Is there a gap in a qutrit chain with the moves 02 ↔ 10 and 11 ↔ 22?

Each site of an infinite chain has the states |0⟩, |1⟩, |2⟩, and H = Σhᵢ, where hᵢ acts on 2 consecutive sites as P₁ + P₂ + P₃, with orthogonal projectors on
P₁: |02⟩ − 2|10⟩
P₂: |11⟩ − |22⟩
P₃: the span of |01⟩, |12⟩, |20⟩
Bound Δ, the infimum of the positive spectrum over all finite defects and domain walls between zero-energy states.

All bounds are rounded outwards (lower ones down, upper ones up). The percentage width comes from the printed bounds, as does the percentage after “at least”, which is rounded down.

The moves conserve the count N(1) + N(2). Up to period 3, the repeating pattern on which no term acts is 0.

Upper bounds. H maps a finite defect in such patterns only to other shapes and positions of it, and any positive level among these is at least Δ. A search of hundreds of defects for low levels gave these examples:
- …000 121 000… and …000 1202 000… form a closed class, which stays in place. On it 5H = [[14,−2], [−2,21]]. Here the lowest level is (35 − √65)/10 ≤ 2.694.
- …000 1 000… and …000 2 000… form a closed class, which stays in place. On it 5H = [[9,−2], [−2,6]]. Here the lowest level is 1.
- …000 21 000…, …000 101 000…, …000 202 000… and …000 1002 000… form a closed class, which stays in place. On it 5H = [[5,−2,−2,0], [−2,18,0,−2], [−2,0,12,−2], [0,−2,−2,15]]. Here the lowest level is at most 0.827872, a root of 25x³ − 175x² + 350x − 184.

On 3 sites, h₁+h₂ splits the strings on which it acts into connected classes:
001 (and 3 more with this spectrum): 1
002 010 (and 1 more with this spectrum): [[1,−2], [−2,9]]/5, characteristic polynomial 5x² − 10x + 1, eigenvalues (5 − 2√5)/5, (5 + 2√5)/5
011 022 102 110 220: [[15,−5,0,0,0], [−5,7,−4,0,0], [0,−4,10,−4,0], [0,0,−4,13,−5], [0,0,0,−5,15]]/10, characteristic polynomial (x − 2)(50x⁴ − 200x³ + 267x² − 134x + 19), eigenvalues 0.230, 0.740, 1.26, 1.77, …
012 (and 2 more with this spectrum): 2
020 100 (and 1 more with this spectrum): [[6,−2], [−2,4]]/5, characteristic polynomial 5x² − 10x + 4, eigenvalues (5 − √5)/5, (5 + √5)/5
111 122 221 (and 1 more with this spectrum): [[2,−1,−1], [−1,3,0], [−1,0,1]]/2, characteristic polynomial (x − 1)(4x² − 8x + 1), eigenvalues (2 − √3)/2, 1, (2 + √3)/2

A short certificate, checked exactly, is M = 0.37{h₁,h₂} + 0.6{h₂,h₃} + 0.03{h₃,h₄} + 0.5{h₁,h₃} + 0.5{h₂,h₄} + {h₁,h₄} + ΣᵢΣ_P aᵢ(P) Pᵢ ≥ 0, where h = ΣP:
projector | a₁, a₂, a₃, a₄ | 1 − Σa
P₁ | 0.11, 0.16, 0.25, 0.01 | 0.47
P₂ | −0.05, 0.2, 0.3, 0.08 | 0.47
P₃ | 0.01, 0.25, 0.22, 0.05 | 0.47
The anticommutators have total weight 1 at each distance up to 3, as in H², and farther terms commute and have products ≥ 0. So the translates of M add up to at most H² − 0.47H, and Δ ≥ 0.47.

Lower bounds. Let εₘ be the least nonzero level of m consecutive terms with open ends. Terms more than 1 apart commute, so their products are ≥ 0, and ‖h‖ ≤ 1. Squaring the block and adding its translates, as Knabe did, then gives Δ ≥ (mεₘ − 1)/(m − 1), which no length below makes positive. Gosset and Mozgunov's weights j(m + 1 − j) on the terms give (ε₇ − 1/12) at m = 7. More flexibly, a semidefinite program makes Σᵢⱼhᵢhⱼ/(m − |i − j|) − γΣhᵢ/m + Y⊗1 − 1⊗Y ≥ 0 on the block, where Y acts on the excited states of m − 1 terms, within each class of strings that they connect. Over all translates Y cancels and only distant products are missing, so H² ≥ γH and Δ ≥ γ.
m | largest matrix | εₘ ≥ | in the class of | Gosset–Mozgunov | unknowns in Y | γ | seconds
2 | 5 | 0.1055 | 002 | none | 5 | fails (≈ −0.79) | 0.03
3 | 10 | 0.1055 | 0002 | none | 46 | 0.668 | 0.1
4 | 22 | 0.1055 | 00002 | none | 226 | 0.805 | 0.3
5 | 47 | 0.1055 | 000002 | none | 1197 | 0.827871 | 1
6 | 94 | 0.1055 | 0000002 | none | – | not run | 0.3
7 | 244 | 0.1055 | 00000002 | 0.0221 | – | not run | 1

What mattered at m = 5. Each version of that inequality is limited by a worst block state (uncertified), whose products at distance 0, 1, … add up to about the best γ, in units of its energy. With Y = 0 it has ≈0, ≈0, ≈0, 50, 50% of its energy on successive terms, whereas Y forces equal shares.
version | % of its energy in the leading parts of h | products by distance | γ
Y = 0 | P₁: 50, P₃: 50 | 1.000, −1.118, ≈0, ≈0, ≈0 | none
no products beyond distance 1 | P₃: 40, P₂: 32, P₁: 28 | 1.000, −0.766 | 0.234
full | P₁: 77, P₃: 23 | 1.000, −0.572, 0.357, 0.029, 0.014 | 0.827871

So 0.827871 ≤ Δ ≤ 0.827872, a width of under 0.001% of the upper bound. The level ε₇ ≤ 0.1056, with ≈0, ≈0, ≈0, ≈0, ≈0, 50, 50% of its energy on successive terms, lies at least 87% below Δ: the ends put it inside the bulk gap.